Is the CCSD density matrix that of any state? Cis-diazene (HNNH) with its H1–N1–N2–H2 dihedral at 60°, (8e, 8o)

The model geometry is planar C2v, with these bond lengths in Å: N1–N2 1.23; N1–H1, N2–H2 1.04. Angle: H1–N1–N2 113°. Dihedral: H1–N1–N2–H2 0°. From there the two halves turn rigidly about N1–N2, until the dihedral H1–N1–N2–H2 is 60°. H is the Coulomb Hamiltonian of 8 electrons in the 8 natural orbitals of a ¹A CASSCF/cc-pVDZ solution, with 4 inner orbitals (2 a, 2 b) kept full. This finite model is defined by its integrals in double precision, and its lower bounds say nothing about the continuum.

Orbitals (C2 labels; main atomic weights):
1 (a): σ(N1–N2); N 2p 76%, N 2s 15%
2 (a): σ(N–H, N–N); N 2p 73%, H 1s 26%
3 (b): σ(N–H); N 2p 53%, H 1s 42%
4 (b): π(N1–N2); N 2p 95%
5 (a): π*(N1–N2); N 2p 93%
6 (b): σ*(N–H, N–N); H 1s 42%, N 2p 31%
7 (a): σ*(N–H); H 1s 54%, N 2p 26%
8 (b): σ*(N1–N2); N 2p 72%, N 2s 13%

The determinant Φ with occupations |22220000⟩ lies at −109.9418 hartree. E is H's lowest singlet eigenvalue, in millihartree (mEh) from there, and −E will be called the correlation energy. Which positivity conditions do the CCSD moments break, and does that take the CCSD energy below E?

Energy bounds are rounded outwards (lower ones down, upper ones up), and the Hartree–Fock, MP2, CCSD and CCSD(T) energies towards E. The bounds' gaps, and the percentages that follow, come from the printed numbers.

⟨H⟩ is linear in the one- and two-electron density matrices (the moments), so its minimum under conditions that every state obeys is a lower bound, here certified in interval arithmetic. The minimizing moments are called the optimum. With annihilators a, occupations n = a†a and their total N, ⟨B†B⟩ ≥ 0 for any linear combination B of monomials aa (D), a†a† (Q) or a†a (G). For aaa (T1) or a†aa (T2), the three-electron terms cancel in ⟨B†B + BB†⟩ ≥ 0. The moments are spin-invariant, and obey the sum rules ⟨X(N − 8)⟩ = ⟨XS_z⟩ = 0 for X = 1 or a†a.

Full CI (900 ¹A functions) gives a state Ψ with the leading weights |22220000⟩ 0.914, |22202000⟩ 0.041, |21211001⟩ 0.0062, |12211100⟩ 0.0044, |21120110⟩ 0.0044, |12120110⟩ 0.0030. Ψ proves E ≤ −141.060 and is numerically exact, so a lower bound's gap to that is its own slack. MP2, CCSD (iterated from the CISD amplitudes) and CCSD(T) are floating-point values for the same H, on the restricted Hartree–Fock solution that Φ relaxes to. Its HOMO–LUMO gap is 0.69 hartree. In mEh from Φ, it lies at −0.312, MP2 at −115.194, CCSD at −139.815 and CCSD(T) at −140.281.

The CCSD moments are symmetrized matrix elements between its left (Λ) and right states. They obey the sum rules and give its energy, but since the two states differ, squares need not be positive. Like the optima, they are uncertified. In this selection, n with no arrow counts both spins, and S is an orbital's spin.
rounded mean of | Ψ | CCSD | DQG+T1+T2 | DQG
n₁ | 1.980 | 1.980 | 1.979 | 1.976
n₂ | 1.973 | 1.974 | 1.973 | 1.972
n₃ | 1.972 | 1.973 | 1.972 | 1.967
n₄ | 1.898 | 1.901 | 1.897 | 1.883
n₅ | 0.104 | 0.101 | 0.104 | 0.119
n₆ | 0.027 | 0.027 | 0.028 | 0.029
n₇ | 0.024 | 0.023 | 0.024 | 0.028
n₈ | 0.022 | 0.021 | 0.022 | 0.026
a†₅↑a†₅↓a₄↓a₄↑ | −0.199 | −0.197 | −0.199 | −0.215
a†₆↑a†₆↓a₃↓a₃↑ | −0.051 | −0.051 | −0.052 | −0.061
a†₇↑a†₇↓a₃↓a₃↑ | −0.050 | −0.049 | −0.050 | −0.057
S₄·S₅ | −0.008 | −0.008 | −0.008 | −0.006
S₆·S₇ | −0.006 | −0.006 | −0.006 | −0.005

An eigenvalue is the least value of a condition's mean square over B with coefficients of norm 1. For the CCSD moments:
condition | eigenvalue | its operator B
D | −0.00017 | 0.70 a₅↓a₅↑ − 0.35 a₆↓a₆↑ + 0.33 a₇↓a₅↑ − 0.33 a₇↑a₅↓ − 0.27 a₈↓a₈↑ + …
Q | −0.00017 | 0.82 a†₄↑a†₄↓ − 0.30 a†₁↑a†₁↓ − 0.26 a†₃↑a†₃↓ − 0.24 a†₂↑a†₂↓ − 0.20 a†₃↑a†₄↓ + …
G | −0.00017 | 0.62 a†₄↑a₅↓ + 0.43 a†₃↑a₇↓ + 0.40 a†₁↑a₆↓ − 0.35 a†₂↑a₈↓ + 0.26 a†₄↑a₇↓ + …
T1 | above −10⁻⁵ | –
T2 | −0.00041 | 0.49 n₅↑a₄↑ + 0.42 n₅↓a₄↑ − 0.28 n₄↓a₄↑ − 0.27 a†₄↓a₅↓a₅↑ + 0.20 n₈↑a₄↑ + …

CCSD violates D, for example on orbitals 1 [σ(N1–N2)], 2 [σ(N–H, N–N)], 6 [σ*(N–H, N–N)] and 8 [σ*(N1–N2)]. Take B₁ = a₂↑a₁↑ and B₂ = a₈↑a₆↑.
rounded mean of | Ψ | CCSD
B₁†B₁ = n₁↑n₂↑ | 0.976964 | 0.977436
B₂†B₂ = n₆↑n₈↑ | 0.000400 | 0.000209
B₁†B₂ = a†₁↑a†₂↑a₈↑a₆↑ | 0.014874 | 0.014509
In the last column the cross term's size exceeds the Cauchy–Schwarz limit √(0.977436×0.000209) = 0.014293. For B = B₁ − 61B₂, ⟨B†B⟩ = 0.977436 + 3721×0.000209 − 122×0.014509 = −0.014973, against 0.650736 in Ψ.

CCSD violates Q, for example on orbitals 1 [σ(N1–N2)], 2 [σ(N–H, N–N)], 6 [σ*(N–H, N–N)] and 8 [σ*(N1–N2)]. Take B₁ = a†₆↑a†₈↑ and B₂ = a†₁↑a†₂↑.
rounded mean of | Ψ | CCSD
B₁†B₁ = (1−n₆↑)(1−n₈↑) = 1 − n₆↑ − n₈↑ + n₆↑n₈↑ | 0.975824 | 0.976268
B₂†B₂ = (1−n₁↑)(1−n₂↑) = 1 − n₁↑ − n₂↑ + n₁↑n₂↑ | 0.000389 | 0.000205
B₁†B₂ = a₈↑a₆↑a†₁↑a†₂↑ = a†₁↑a†₂↑a₈↑a₆↑ | 0.014874 | 0.014509
In the last column the cross term's size exceeds the Cauchy–Schwarz limit √(0.976268×0.000205) = 0.014147. For B = B₁ − 59B₂, ⟨B†B⟩ = 0.976268 + 3481×0.000205 − 118×0.014509 = −0.022189, against 0.574801 in Ψ.

The lower bounds L are:
conditions | L | gap over −E | seconds
DQ | −1119.463 | 694% | 0.2
DQG | −153.481 | 8.8% | 0.3
DQG+T1 | −144.983 | 2.8% | 0.8
DQG+T1+T2 | −141.542 | 0.34% | 5.3
Each comes with an identity ⟨H⟩ − L = a sum of squares, which holds for any moments that obey the sum rules. Split by condition, the certificates found give, in mEh:
certificate | moments | D | Q | G | T1 | T2 | rounding | ⟨H⟩ − L
DQ | Ψ | 535.281 | 443.120 | – | – | – | 0.002 | 978.403
DQ | CCSD | 536.521 | 443.127 | – | – | – | 0.000 | 979.648
DQG | Ψ | 1.421 | 0.912 | 10.087 | – | – | 0.001 | 12.421
DQG | CCSD | 1.382 | 0.876 | 11.409 | – | – | −0.001 | 13.666
DQG+T1 | Ψ | 0.141 | 0.101 | 1.919 | 1.760 | – | 0.002 | 3.923
DQG+T1 | CCSD | 0.021 | 0.013 | 3.415 | 1.719 | – | 0.000 | 5.168
DQG+T1+T2 | Ψ | 0.004 | 0.004 | 0.217 | 0.010 | 0.246 | 0.001 | 0.482
DQG+T1+T2 | CCSD | 0.002 | 0.001 | 0.815 | 0.012 | 0.897 | 0.000 | 1.727

CCSD is at least 1.245 mEh above E (about 0.88% of −E), although no state has its moments. CCSD(T) is at least 0.779 mEh above E (about 0.55% of −E). MP2 is at least 25.866 mEh above E (about 18% of −E).